The low levels of Be₂H₄¹¹⁺ as a piece of the body-centred cubic lattice

Nuclei 1–6, of charges 1, 1, 4, 1, 4, 1, are fixed at (0,2,1), (1,1,0), (1,1,2), (2,0,3), (2,2,1) and (3,3,2), in units of 0.6/√3. An electron in ℝ³, at distances r₁, …, r₆ from them, has H = −½Δ − 1/r₁ − 1/r₂ − 4/r₃ − 1/r₄ − 4/r₅ − 1/r₆ in atomic units. Which levels lie below −8.82, and in what order?

Bounds are rounded outwards (lower ones down, upper ones up). Gaps come from the printed bounds.

The point group C₂ makes the sites within {1,2}, {3,5} and {4,6} equivalent. Its 2 symmetry sectors are named here by a function that belongs to each, about the centroid, (s) being the invariant one. The second level of (s) is called 2(s). One s orbital on each of the 6 sites spans 3×(s) and 3×(y), and the 18 p orbitals span 9×(s) and 9×(y).

The table gives the distances Rᵢⱼ and, from their unrounded values, the potential of the other charges Zⱼ and ⟨H⟩ (rounded up) in each nucleus's own 1s orbital.
site | to 1 | to 2 | to 3 | to 4 | to 5 | to 6 | Σ Zⱼ/Rᵢⱼ | 1s energy
1 | 0 | 0.6 | 0.6 | 1.2 | 0.693 | 1.15 | 15.8 | −9.49
3 | 0.6 | 0.693 | 0 | 0.6 | 0.6 | 0.980 | 12.5 | −20.1
4 | 1.2 | 1.15 | 0.6 | 0 | 0.980 | 1.15 | 13.3 | −8.92

By Birman–Schwinger, the levels below −(4.2)²/2 are as many as the eigenvalues above 4.2 of Σ ZᵢPᵢₙ/n, where Zᵢ is site i's charge and Pᵢₙ projects on its shell n of Sturmians (hydrogen orbitals with exponent 4.2) in the inner product of −½Δ + 8.82. Past shell N, replacing 1/n by 0 can only lower that count, and by 1/(N+1) only raise it. The larger count is finite once 12/(N+1) < 4.2, from N = 2 on. Interval arithmetic gives these numbers of levels in each sector, and of states in all:
N | (s) | (y) | states | time
2 | 1–8 | 1–6 | 2–14 | 10 ms
3 | 2–4 | 2–3 | 4–7 | 20 ms
4 | 3 | 2 | 5 | 30 ms
So exactly 5 states, not counting spin, lie below −8.82.

Moving the exponent from 4.2 until a count changes encloses each level E.
level | N=4 (0.1 s) | N=6 (0.3 s) | N=9 (2.4 s) | functions | last gap/(−E)
1(s) | [−22.6, −21.4] | [−22.29, −21.95] | [−22.21, −22.08] | 855 | 0.6%
2(s) | [−12.53, −11.90] | [−12.448, −12.363] | [−12.434, −12.418] | 855 | 0.1%
3(s) | [−10.2, −8.9] | [−9.84, −9.57] | [−9.772, −9.693] | 855 | 0.8%
1(y) | [−17.3, −15.1] | [−16.81, −16.16] | [−16.66, −16.44] | 855 | 1%
2(y) | [−11.71, −11.21] | [−11.645, −11.573] | [−11.635, −11.621] | 855 | 0.1%
Of 6 pairs of levels in different sectors, these columns order 6, 6 and 6. N = 9 proves 1(s) < 1(y) < 2(s) < 2(y) < 3(s).

The first excitation, to 1(y), costs between 5.42 and 5.77.

With all lengths times 2, N = 9 gives 1(s) in [−14.91, −14.45], 1(y) in [−14.04, −13.43], 2(s) in [−8.637, −8.565], 2(y) in [−8.134, −8.106] and 3(s) in [−7.84, −7.53]. So these levels have the same order at both sizes.